A three-state model of the spin population of Se in triplet SeO, bounded by hand

SeO has a bond of 1.65 Å, with z pointing from Se to O. Take the Coulomb Hamiltonian Ĥ of 12 electrons (30 more are frozen) in 8 orbitals: 8σ² 9σ² 10σ² 4π⁴ 5π² of Hartree–Fock (ROHF) in cc-pVTZ, and the virtual combination closest to the STO-3G space. A is the spin population of Se, n↑ − n↓ on that atom for the largest S_z. Atomic orbitals are the valence STO-3G functions, projected on the active orbitals and Löwdin-orthogonalized.

Keep only the ROHF determinant Φ and the normalized parts 10σ 4π → 5π 11σ of ĤΦ and 4π → 5π of AΦ. In that order, rounding defines a finite model. With rows separated by semicolons, the energy above Φ's, in 0.01 Eh, is
H = [0, 18, 0; 18, 96, −14; 0, −14, 29],
and A = 1.3972 + 0.01B, with
B = [0, 0, 65; 0, −39, −1; 65, −1, −40].
Enclose ⟨B⟩ in the lowest eigenvector ψ of H, whose eigenvalue is E₀. Bounds are rounded outwards.

The bounds on s² and 2sΔ, and the second proof's energy U, are rounded up before they are used. Widths and the percentage come from the printed numbers.

Without its first row and column, H has Gershgorin discs that start at 96 − 14 = 82 and 29 − 14 = 15. By interlacing, its second eigenvalue is at least β = 15. The discs of B give −106 ≤ B ≤ 65. A trial vector with mean energy U and variance σ² is within an angle of ψ whose sine s obeys s² ≤ σ²/(σ² + (β − U)²). If B has mean b and variance Δ² in it, splitting ψ along and across it gives b − 2sΔ − s²(b + 106) ≤ ⟨B⟩ ≤ b + 2sΔ + s²(65 − b).

Φ itself has U = b = 0, σ² = 18² = 324 and Δ² = 65² = 4225. So s² ≤ 324/(324 + 15²) ≈ 0.591, 2sΔ ≤ 100, and ⟨B⟩ lies in [−163, 139].

First-order perturbation theory gives (1, −18/96, 0/29), and 20 times that rounds to v = (20, −4, 0). Then v·v = 416, Hv = (−72, −24, 56) and Bv = (0, 156, 1304), so U = −1344/416 ≈ −3.2308, σ² = 8896/416 − U² ≈ 10.947, b = −624/416 ≈ −1.500 and Δ² = 1724752/416 − b² ≈ 4144. So s² ≤ 10.947/(10.947 + 18.231²) ≈ 0.0319, 2sΔ ≤ 23.0, and ⟨B⟩ lies in [−28, 24].

Correcting each entry but the first by its residual over H_ii − U gives (20, −4 + 36.9/99.2, −56/32.2), and 5 times that rounds to v = (100, −18, −9). Then v·v = 10405, Hv = (−324, 198, −9) and Bv = (−585, 711, 6878), so U = −35883/10405 ≈ −3.44863, σ² = 144261/10405 − U² ≈ 1.9715, b = −133200/10405 ≈ −12.802 and Δ² = 48154630/10405 − b² ≈ 4464. So s² ≤ 1.9715/(1.9715 + 18.449²) ≈ 0.00576, 2sΔ ≤ 10.2, and ⟨B⟩ lies in [−24, −2].

Correcting each entry but the first by its residual over H_ii − U gives (100, −18 − 135.9/99.4, −9 + 40/32.4), and 5 times that rounds to v = (500, −97, −39). Then v·v = 260930, Hv = (−1746, 234, 227) and Bv = (−2535, 3822, 34157), so U = −904551/260930 ≈ −3.4666424, σ² = 3154801/260930 − U² ≈ 0.072993, b = −2970357/260930 ≈ −11.384 and Δ² = 1187734558/260930 − b² ≈ 4422. So s² ≤ 0.072993/(0.072993 + 18.467²) < 0.000215, 2sΔ ≤ 1.96, and ⟨B⟩ lies in [−13.4, −9.4].

A second proof needs no gap. If H + λB − L is positive, its mean in ψ gives λ⟨B⟩ ≥ L − E₀ ≥ L − U, with U = −3.4666 from the last v. Each L is just under the lowest eigenvalue of H + λB, found numerically, at the best of 12 round λ of each sign. For λ = 0.002 and L = −3.4925 that matrix is [3.4925, 18, 0.13; 18, 99.4145, −14.002; 0.13, −14.002, 32.4125]. Eliminating from the last row up, exactly but shown rounded, leaves [3.49198, 18.05616; 18.05616, 93.36572], and finally 3.49198 − 18.05616²/93.36572 ≈ 7×10⁻⁵. All pivots are positive, so ⟨B⟩ ≥ (−3.4925 + 3.4666)/0.002 = −12.95.

For λ = −0.002 and L = −3.4444 that matrix is [3.4444, 18, −0.13; 18, 99.5224, −13.998; −0.13, −13.998, 32.5244]. Eliminating from the last row up, exactly but shown rounded, leaves [3.44388, 17.94405; 17.94405, 93.49788], and finally 3.44388 − 17.94405²/93.49788 ≈ 7×10⁻⁵. All pivots are positive, so ⟨B⟩ ≤ (−3.4444 + 3.4666)/(−0.002) = −11.1.

The second proof's interval is 2.2 times narrower than the first proof's best. Together they put ⟨B⟩ in [−12.95, −11.1], and this model's ⟨A⟩ in [1.2677, 1.2862]. Diagonalization (uncertified) gives E₀ = −3.4678, a second eigenvalue of 26.6 against β = 15, and ⟨B⟩ = −12.026, of whose size the width is 15%. With all ³A₂ states of these orbitals, ⟨A⟩ would be 1.243; the bounds cover neither the truncation nor the rounding.